Is there a bond in the 2sσg state of Li₂⁵⁺?

An electron in ℝ³ has H = −½Δ − 3/r_A − 3/r_B in atomic units, with A and B fixed R apart. In ξ = (r_A+r_B)/R and η = (r_B−r_A)/R, the level that becomes 2s in the united atom, 2sσg, has axial angular momentum m = 0, one node in ξ and no node in η. With its energy E(R), does W = E + 9/R have a well, or dip under its limit at infinite R?

Bounds are rounded outwards (lower ones down, upper ones up), with distances after "good to" rounded up. The percentage and the limit on t come from the printed numbers, and are rounded down.

At large R, 2sσg becomes the symmetric pair of n = 2 parabolic states with n₁ = 1, n₂ = 0, at −9/8. There W ≈ −9/8 + 6/R + 3/R² − 2/R³ (uncertified), which repels at long range through the charges 3 and 2 of the fragments.

With E = −2p²/R², 2r_Ar_B(H−E) is the sum of X = −∂(ξ²−1)∂ + p²(ξ²−1) − 6Rξ on ξ > 1 and Y = −∂(1−η²)∂ + p²(1−η²) on |η| < 1. X's second eigenvalue α and Y's lowest β grow with p and cancel at the level, so 2sσg lies above a trial energy exactly when α + β > 0 there. On Laguerre and Legendre series, X and Y are diagonal plus a sum of squares. Dropping the squares beyond a cut gives exact floors under α and β, and zeroing the coefficients beyond it gives ceilings. At R = 44.9, cuts at N Laguerre and L Legendre terms of the right parity give:
N | L | W ≥ | W ≤ | above −9/8?
3 | 5 | −1.301 | −0.883 | undecided
3 | 6 | −1.133 | −0.948 | undecided
3 | 7 | −1.035 | −0.977 | yes
3 | 8 | −1.001 | −0.986 | yes
3 | 9 | −0.992 | −0.989 | yes
3 | 10 | −0.991 | −0.989 | yes

By the virial theorem the product RE falls as R grows, with slope −⟨−½Δ⟩. So a floor under E at R keeps W ≥ −9/8 inwards as far as (RE + 9)/(−9/8). From R = 50:
E(50) ≥ −1.19, so RW ≥ 50×(−1.19) + 9 = −50.5, good to 44.9.
E(44.9) ≥ −1.2, so RW ≥ 44.9×(−1.2) + 9 = −44.88, good to 39.9.
E(39.9) ≥ −1.2, so RW ≥ 39.9×(−1.2) + 9 = −38.88, good to 34.6.
E(34.6) ≥ −1.21, so RW ≥ 34.6×(−1.21) + 9 = −32.866, good to 29.3.
E(29.3) ≥ −1.23, so RW ≥ 29.3×(−1.23) + 9 = −27.039, good to 24.1.
E(24.1) ≥ −1.25, so RW ≥ 24.1×(−1.25) + 9 = −21.125, good to 18.8.
E(18.8) ≥ −1.28, so RW ≥ 18.8×(−1.28) + 9 = −15.064, good to 13.4.
E(13.4) ≥ −1.34, so RW ≥ 13.4×(−1.34) + 9 = −8.956, good to 8.
E(8) ≥ −1.46, so RW ≥ 8×(−1.46) + 9 = −2.68, good to 2.4.
E(2.4) ≥ −2.08, so RW ≥ 2.4×(−2.08) + 9 = 4.008, which isn't negative.
These 10 steps (30 ms) prove W ≥ −9/8 for all R ≤ 50. They exclude neither a well above −9/8 nor one beyond 50. The 6/R alone would allow steps of 6/(9/8) ≈ 5.33; the first is 5.1, and the shortest but the last 5.

At R = 44.9, E ≤ −1.1903 lies at least 0.0653 under −9/8, which is at least 32.5% of the repulsion 9/44.9. Multiplying both charges by t and dividing R by t multiplies E by t² and the repulsion by t³, so 2sσg would dip under its limit for t < 0.325.